Two-orbital bosons with pair exchange on the tetragonal lattice at filling 1

Each site of the infinite tetragonal lattice (square layers directly above one another) holds any number of bosons a and b, with n = n_a + n_b. A site has 4 in-plane bonds and 2 interlayer bonds.
H = −Σ_in-plane K_ij − 0.1 Σ_interlayer K_ij + Σ u_i, with K_ij = a_i†a_j + b_i†b_j + h.c. and u = 1.8n(n − 1) − 0.3(a†² + b†²)(a² + b²).
Bound e, the lowest energy per site at mean density ⟨n⟩ = 1.

Bounds and percentage ranges are rounded outwards (lower ends down, upper ends up). Gaps and other percentages come from the printed numbers.

Anderson's bound writes H as a sum of overlapping cluster Hamiltonians h, each at least its lowest level. A chemical potential handles the density: replacing u by v = u + 1.5n shifts e by 1.5. Each h conserves N = Σ n, so small N can be diagonalized (levels at or near the minimum are rounded down, to certified floors). For the tail of large N, h is bounded by a sum of one-site floors, since ±K_ij ≤ n_i + n_j, and (a†² + b†²)(a² + b²) ≤ n² gives u ≥ −1.8n + (3/2)n².
An in-plane bond has h = −K₁₂ + (5/21)(v₁ + v₂). On |b, b⟩, |a, b⟩, |a, a⟩, |b², 0⟩, |ab, 0⟩, |a², 0⟩ (symmetrized) it is [5/7, 0, 0, −2, 0, 0; 0, 5/7, 0, 0, −2, 0; 0, 0, 5/7, 0, 0, −2; −2, 0, 0, 10/7, 0, −1/7; 0, −2, 0, 0, 11/7, 0; 0, 0, −2, −1/7, 0, 10/7]. For N = 0…4 the lowest levels are 0, −0.643, −1.0204, −1.003, −0.705. For whole n the floor is (5/14)n² − (15/14)n ≥ 0.7n − 74/35 on each end, so h ≥ 0.7N − 148/35, which is at least −0.7286 from N = 5 on.
An interlayer bond has 0.1 times the h of an in-plane bond.
So e ≥ −1.5 + 2 × (−1.0204) − 0.1021 ≥ −3.643.

Trial states bound e from above. The best Gutzwiller product of one-site states that was found has probabilities P(0), P(1), … ≈ 0.286, 0.470, 0.205, 0.036, 0.003, <0.001, … with a condensate amplitude of 0.97. From its unrounded amplitudes, on-site energy 0.9718 and hopping −3.9906 give e ≤ −3.018. Products of clusters of 2 sites, holding 1/4 of the in-plane bonds, give −3.027.

In the table, a cluster's bonds first have equal weights within a class, each with its share of its ends. Then each u, n and bond gets its own weight. The chemical potential is optimized for every entry. Sectors up to the listed N are certified one by one, on symmetric states, which hold the lowest level by Perron–Frobenius. Gaps from the reweighted bounds to −3.027 are relative to T = 3.99, the size of the hopping energy in the cluster product.
clusters | sites | N ≤ | states in the largest sector | e ≥ (equal) | e ≥ (reweighted) | gap | seconds
bonds | 2, 2 | 18 | 670 | −3.643 | −3.643 | 15% | 0.5
pairs of adjacent bonds of one class | 3, 3 | 8 | 671 | −3.393 | −3.388 | 9.0% | 0.4
4-rings | 4, 4 | 10 | 4904 | −3.343 | −3.317 | 7.3% | 0.7

Once averaged over the lattice's symmetries, a state has the same ⟨n⟩, ⟨u⟩ and ⟨K⟩ throughout each class, and reweighting exploits that. The optimum of the equally weighted 4-rings has these uncertified averages:
part | averages | its best share of the class's u or K
α: 4 sites of degree 2 | ⟨n⟩ = 1.00, ⟨u⟩ = 0.756 | 0.90
4 in-plane bonds α–α | ⟨K⟩ = 1.94 | 0.95
β: 4 sites of degree 2 | ⟨n⟩ = 1.00, ⟨u⟩ = 0.670 | 0.10
2 in-plane bonds β–β | ⟨K⟩ = 1.98 | 0.05
2 interlayer bonds β–β | ⟨K⟩ = 1.66 | 1.00
After reweighting, ⟨u⟩ = 0.756 on sites, ⟨K⟩ = 1.94 on in-plane bonds and ⟨K⟩ = 1.94 on interlayer bonds. Leaving the weights of n, of u or of the bonds unoptimized gives −3.324, −3.340 or −3.339. With all weights free, also making equivalent sites agree on every P(n) up to n = 4 adds nothing visible. Thus −3.317 ≤ e ≤ −3.027, and the Gutzwiller bound is too high by 0.22% to 7.5% of T.

With the hopping scaled by s, using reweighted 4-rings:
s | e ≥ | Gutzwiller e ≤
1/4 | −0.430 | −0.252
1/2 | −1.325 | −1.086
3/4 | −2.307 | −2.032
5/4 | −4.341 | −4.024
3/2 | −5.372 | −5.041
2 | −7.446 | −7.095
As e is concave in s, the true hopping energy at s = 1 is at least (−7.446 + 3.027)/1 = −4.419 and at most (−3.027 + 0.43)/0.75 < −3.462.